Is there a gap in a four-state chain with the moves 02 ↔ 11 and 22 ↔ 31?

Each site of an infinite chain has the states |0⟩, |1⟩, |2⟩, |3⟩, and H = Σhᵢ, where hᵢ acts on 2 consecutive sites as P₁ + P₂ + (1/2)P₃, with orthogonal projectors on
P₁: |02⟩ + 2|11⟩
P₂: |22⟩ − 2|31⟩
P₃: the span of |13⟩, |21⟩, |33⟩
Bound Δ, the infimum of the positive spectrum over all finite defects and domain walls between zero-energy states.

All bounds are rounded outwards (lower ones down, upper ones up). The percentage width comes from the printed bounds.

The moves conserve the count N(1) + 2N(2) + 3N(3). Up to period 3, the repeating patterns on which no term acts are 0, 01, 03, 23, 001, 003, 012 and 032.

Upper bounds. H maps a finite defect in such patterns only to other shapes and positions of it, and any positive level among these is at least Δ. A search of thousands of defects for low levels gave these examples:
- …000 23 000… and …000 113 000… form a closed class, which stays in place. On it 10H = [[2,4], [4,13]]. Here the lowest level is (15 − √185)/20 ≤ 0.06993.
- …000 223 000…, …000 313 000… and …000 1123 000… form a closed class, which stays in place. On it 10H = [[4,−4,4], [−4,13,0], [4,0,8]]. Here the lowest level is at most 0.05624, a root of 50x³ − 125x² + 78x − 4.
- …000 222 000…, …000 312 000…, …000 231 000…, …000 1122 000… and …000 1131 000… form a closed class, which stays in place. On it 10H = [[6,−4,−4,4,0], [−4,8,0,0,0], [−4,0,10,0,4], [4,0,0,10,−4], [0,0,4,−4,21]]. Here the lowest level is at most 0.0129152, a root of 250x⁴ − 1125x³ + 1530x² − 639x + 8.

On 3 sites, h₁+h₂ splits the strings on which it acts into connected classes:
002 011 (and 2 more with this spectrum): [[1,2], [2,4]]/5, eigenvalues 0, 1
013 (and 10 more with this spectrum): 1/2
021 102 111 (and 1 more with this spectrum): [[7,0,4], [0,2,4], [4,4,16]]/10, characteristic polynomial 50x³ − 125x² + 63x − 4, eigenvalues 0.0740, 0.588, 1.84
022 031 112 (and 1 more with this spectrum): [[2,−2,2], [−2,4,0], [2,0,4]]/5, eigenvalues 0, 4/5, 6/5
023 113 (and 4 more with this spectrum): [[2,4], [4,13]]/10, characteristic polynomial 10x² − 15x + 1, eigenvalues (15 − √185)/20, (15 + √185)/20
133 (and 2 more with this spectrum): 1

Lower bounds. Let εₘ be the least nonzero level of m consecutive terms with open ends. Terms more than 1 apart commute, so their products are ≥ 0, and ‖h‖ ≤ 1. Squaring the block and adding its translates, as Knabe did, then gives Δ ≥ (mεₘ − 1)/(m − 1), which no length below makes positive. More flexibly, a semidefinite program makes Σᵢⱼhᵢhⱼ/(m − |i − j|) − γΣhᵢ/m + Y⊗1 − 1⊗Y ≥ 0 on the block, where Y acts on the excited states of m − 1 terms, within each class of strings that they connect. Over all translates Y cancels and only distant products are missing, so H² ≥ γH and Δ ≥ γ.
m | largest matrix | εₘ ≥ | in the class of | unknowns in Y | γ | seconds
2 | 3 | 0.0699 | 023 | 5 | fails (≈ −0.73) | 0.03
3 | 5 | 0.0129 | 0222 | 50 | fails (≈ −0.13) | 0.09
4 | 8 | 0.0129 | 00222 | 316 | 0.0129151 | 2
5 | 13 | 0.0129 | 000222 | – | not run | 0.5

What mattered at m = 4. Each version of that inequality is limited by a worst block state (uncertified), whose products at distance 0, 1, … add up to about the best γ, in units of its energy. With Y = 0 it has 30, 50, 19, 1% of its energy on successive terms (averaged over degenerate states), whereas Y forces equal shares.
version | % of its energy in the leading parts of h | products by distance | γ
Y = 0 | P₁: 68, P₂: 17, P₃: 15 | 0.923, −1.146, ≈0, ≈0 | none
no products beyond distance 1 | P₃: 63, P₂: 37 | 0.687, −0.939 | none
full | P₃: 75, P₂: 13, P₁: 12 | 0.6265, −0.7325, 0.1189, ≈0 | 0.0129151

So 0.0129151 ≤ Δ ≤ 0.0129152, a width of under 0.001% of the upper bound.